Boundary terms in a cluster bound for the Kondo–Hubbard model on a two-dimensional net with triangles, four-rings, pentagons and three sites per cell at n = 4/3

Spin-½ electrons move on an infinite two-dimensional lattice with sites A, B and C in each cell. Each site i also has a localized spin ½, labelled i′. Each cell's bonds, with the far end's cell offset in brackets, are of four types:
  α: A–B, A–B(0,1)
  β: B–C, B–C(0,1)
  γ: A–A(0,1)
  δ: A–C(1,1)
Coordination numbers are 5 for A, 4 for B, and 3 for C.

  H = −Σ_bonds t T_ij + Σ_sites [U d_i + J_K S_i·S_i′],

with T_ij = Σ_σ (c†_iσ c_jσ + h.c.), n_i = n_i↑ + n_i↓, d_i = n_i↑ n_i↓ and S_i the spin at i. Here t = 1, U = 12 and J_K = −8. There are n = 4/3 electrons per site, or 4 per cell, and e is the ground-state energy per site.

Take the clusters I = A00 A01 B01 C01 and II = A00 A01 B01 C11, with sites numbered 1 to 4 in that order. Sites are named by position, so B10 is site B of cell (1,0). Which equalities between the means of equivalent operators raise their lower bound on e most, starting from equal weights?

Bounds are rounded outwards (lower ones down, upper ones up). Gaps and percentages come from the printed numbers.

Averaging a ground state over the lattice's symmetries keeps its energy and gives equivalent terms equal means. So if a cluster operator h has the same total coefficient, for each type of term, as one cell of H − μ Σ n_i, then 3e − 4μ = ⟨h⟩, which is at least the lowest level λ of h over all sectors of particle number and Sᶻ. Each bound has its own best μ, and a cluster's means refer to a mixture of the lowest states of h with the right density. Cluster I has the bonds α 13 23, β 34, γ 12. Cluster II has the bonds α 13 23, γ 12, δ 14. Equal weights on all their symmetric copies give
  h on I = −0.5(T_12 + T_13 + T_23) − 2 T_34 − 2(S_1·S_1′ + S_2·S_2′) + 3(d_1 + d_2) − 4(S_3·S_3′ + S_4·S_4′) + 6(d_3 + d_4) − μ[0.25(n_1 + n_2) + 0.5(n_3 + n_4)],
  h on II = −0.5(T_12 + T_13 + T_23) − T_14 − 2(S_1·S_1′ + S_2·S_2′) + 3(d_1 + d_2) − 4(S_3·S_3′ + S_4·S_4′) + 6(d_3 + d_4) − μ[0.25(n_1 + n_2) + 0.5(n_3 + n_4)],
and, adding the two λ, e ≥ 1.3098 at μ ≈ 13.33. The largest sector has 346 states. Some of the means that should agree are (uncertified)
  S_1·S_1′ in I 0.146, S_2·S_2′ in I 0.146, S_1·S_1′ in II 0.132, S_2·S_2′ in II 0.175;
  d_1 in I 0.416, d_2 in I 0.416, d_1 in II 0.328, d_2 in II 0.296;
  S_3·S_3′ in I 0.131, S_3·S_3′ in II 0.190;
  d_3 in I 0.440, d_3 in II 0.239;
  S_4·S_4′ in I 0.133, S_4·S_4′ in II 0.197;
  d_4 in I 0.453, d_4 in II 0.194;
  T_13 in I 0.312, T_23 in I 0.312, T_13 in II 0.645, T_23 in II 0.530;
  T_12 in I 0.832, T_12 in II 0.745;
  n_1 in I 1.416, n_2 in I 1.416, n_1 in II 1.282, n_2 in II 1.294;
  n_3 in I 1.427, n_3 in II 1.238;
  n_4 in I 1.445, n_4 in II 1.186.

Upper bounds come from trial states. Uncorrelated sites, filled at random so as to minimize just the on-site terms, have energy 8/3. A Fermi sea among frozen local spins (a net spin of 0.83 per site) gives e ≤ 1.9049. Separate strips holding 5/6 of the bonds, in matrix-product states of bond dimension 50, give e ≤ 1.9295. A gap is the distance from a lower bound to 1.9049, relative to the energy 8/3 − 1.9049 ≈ 0.7618 gained over the uncorrelated sites.

If operators F and G are equivalent in the lattice, a multiple of F − G may be added to h, and the best one forces ⟨F⟩ = ⟨G⟩. We write X_ij = Σ_σ (c†_iσ c_jσ + h.c.) n_i,−σ and Y_ij = Σ_σ (c†_iσ c_jσ + h.c.)(n_i,−σ − n_j,−σ)². For the five types of operator whose means disagree most, among simple ones on up to three orbitals, imposing just the most violated relation gives
  n_1 n_2 n_3 in I − n_1 n_2 n_3 in II, with mean 0.805: e ≥ 1.3247;
  n_2 n_3 in I − n_1 n_3 in II, with mean 0.500: e ≥ 1.3250;
  n_3 T_12 in I − n_3 T_12 in II, with mean 0.401: e ≥ 1.3219;
  n_2 d_3 in I − n_1 d_3 in II, with mean 0.384: e ≥ 1.3297;
  X_31 in II − X_32 in I, with mean 0.355: e ≥ 1.3302.
Each step below makes such trials and keeps the best, reoptimizing all coefficients. An arrow is a translation, and ~ another symmetry.
step | F | G | their sites | ⟨F⟩, ⟨G⟩ before | both after | lower bound | its rise as a share of the starting gap
1 | X_31 in II | X_32 in I | B01 A00 ~ B01 A01 | 0.626, 0.271 | 0.429 | 1.3302 | 3.4%
2 | X_32 in II | X_31 in I | B01 A01 ~ B01 A00 | 0.617, 0.329 | 0.327 | 1.3395 | 1.6%
3 | n_2 n_3 in I | n_2 n_3 in II | A01 B01 → A01 B01 | 1.966, 1.348 | 1.618 | 1.3537 | 2.4%
4 | X_13 in I | X_13 in II | A00 B01 → A00 B01 | 0.573, 0.357 | 0.422 | 1.3623 | 1.4%
5 | T_23 in I | T_23 in II | A01 B01 → A01 B01 | 0.570, 0.385 | 0.444 | 1.3795 | 2.9%
6 | n_3 S_2·S_3′ in II | n_3 S_1·S_3′ in I | B01 A01 ~ B01 A00 | 0.181, −0.271 | 0.063 | 1.3830 | 0.6%
7 | Y_12 in II | Y_12 in I | A00 A01 → A00 A01 | 0.216, 0.023 | 0.112 | 1.3886 | 0.9%
8 | n_2 d_1 in II | n_1 d_2 in I | A01 A00 ~ A00 A01 | 0.531, 0.238 | 0.319 | 1.3974 | 1.5%
9 | d_4 in I | d_4 in II | C01 → C11 | 0.446, 0.225 | 0.347 | 1.4028 | 0.9%
10 | X_21 in I | X_12 in II | A01 A00 ~ A00 A01 | 0.692, 0.521 | 0.589 | 1.4072 | 0.7%
11 | n_2 in II | n_1 in I | A01 → A00 | 1.357, 1.197 | 1.302 | 1.4112 | 0.7%
12 | n_3 S_2·S_3′ in I | n_3 S_1·S_3′ in I | B01 A01 ~ B01 A00 | 0.223, 0.060 | 0.089 | 1.4131 | 0.3%

At step 5 the largest mismatch, 0.212 between n_1 T_23 in I and n_1 T_23 in II, would have gained 0.0078, against 0.0172 for the one kept. Steps 1, 2, 3, 4, 6, 7, 8, 10 and 12 bring in operators that h did not contain. Rounded to three decimals, the final certificate, at μ = 13.669, adds to h
  0.737(X_31 in II − X_32 in I) + 0.823(X_32 in II − X_31 in I) + 0.205(n_2 n_3 in I − n_2 n_3 in II) + 0.693(X_13 in I − X_13 in II) + 0.571(T_23 in I − T_23 in II) + 0.046(n_3 S_2·S_3′ in II − n_3 S_1·S_3′ in I) + 0.237(Y_12 in II − Y_12 in I) + 0.345(n_2 d_1 in II − n_1 d_2 in I) + 0.148(d_4 in I − d_4 in II) + 0.168(X_21 in I − X_12 in II) + 0.15(n_2 in II − n_1 in I) + 0.049(n_3 S_2·S_3′ in I − n_3 S_1·S_3′ in I).
With 0, 1, 2, … electrons the lowest levels are about 0.00, −9.86, −17.13, −21.72, −25.35, −25.621, −25.621, −25.621, −23.03 on I; 0.00, −8.28, −16.26, −20.82, −24.49, −24.815, −24.815, −24.70, −22.99 on II. The proved minima give e ≥ [−25.6215 − 24.8153 + 13.669 × 4]/3 ≥ 1.4130. Keeping more decimals of the minima gives 1.4131.

Optimizing the weights of H's terms imposes 19 relations and gives 1.4456. Whole families (on any orbitals, primed or not), with P_ij = c†_i↑ c†_i↓ c_j↓ c_j↑ + h.c., S_ij = ½ c†_i σ c_j + h.c. (σ being the Pauli matrices) and R_kij = c†_k↑ c†_k↓ (c_i↓ c_j↑ + c_j↓ c_i↑) + h.c., add to that:
family | more relations | lower bound | share of that gap closed
+ n_k S_i·S_j | 44 | 1.4677 | 4.8%
+ X_ij | 9 | 1.4627 | 3.7%
+ d_k S_i·S_j | 44 | 1.4611 | 3.4%
+ Y_ij | 4 | 1.4588 | 2.9%
+ S_k·S_ij | 17 | 1.4586 | 2.8%
+ S_i·S_j | 17 | 1.4556 | 2.2%
+ n_i d_j | 9 | 1.4537 | 1.8%
+ d_i d_j | 4 | 1.4522 | 1.4%
+ n_i n_j | 4 | 1.4508 | 1.1%
+ P_ij | 4 | 1.4507 | 1.1%
+ d_k T_ij | 4 | 1.4495 | 0.8%
+ n_k T_ij | 4 | 1.4488 | 0.7%
+ R_kij | 4 | 1.4473 | 0.4%
+ the families on up to two orbitals together | 51 | 1.4651 | 4.2%
The first eight families' largest mismatches at the optimized weights are n_2 S_1·S_2′ in I 0.228 against n_1 S_1′·S_2 in II 0.090; X_32 in II 0.517 against X_31 in II 0.432; d_1 S_1′·S_2 in I 0.073 against d_1 S_1′·S_2 in II 0.036; Y_23 in I 0.115 against Y_23 in II −0.003; S_2′·S_13 in II −0.064 against S_1′·S_23 in II −0.154; S_1·S_2′ in I 0.157 against S_1′·S_2 in II 0.054; n_1 d_3 in II 0.432 against n_2 d_3 in II 0.393; d_1 d_3 in II 0.069 against d_2 d_3 in II 0.030.
The family n_k n_i n_j, with one relation, gains next to nothing alone and has no row.

The gap 0.4398 of the bound 1.4651 splits among the terms of H by the difference of their uncertified means:
term | coefficient per site | mean in the bound | in the best trial state | part of the gap
S_i·S_i′ on A | −8/3 | 0.1732 | 0.1638 | 0.0251
d_i on A | 4 | 0.2851 | 0.3450 | 0.2396
S_i·S_i′ on B | −8/3 | 0.1479 | 0.1657 | −0.0475
d_i on B | 4 | 0.3821 | 0.3373 | −0.1792
S_i·S_i′ on C | −8/3 | 0.1559 | 0.1706 | −0.0392
d_i on C | 4 | 0.3607 | 0.3177 | −0.1720
T_ij on α bonds | −2/3 | 0.4592 | 0.3799 | 0.0529
T_ij on β bonds | −2/3 | 0.8974 | 0.3995 | 0.3319
T_ij on γ bonds | −1/3 | 0.6373 | 0.3506 | 0.0956
T_ij on δ bonds | −1/3 | 0.7733 | 0.3761 | 0.1324
These approximate parts add up to 0.4396.

Result: 1.4677 ≤ e ≤ 1.9049, a gap of 57%. The lower bound comes from adding the family n_k S_i·S_j, by a separate certificate that is not shown.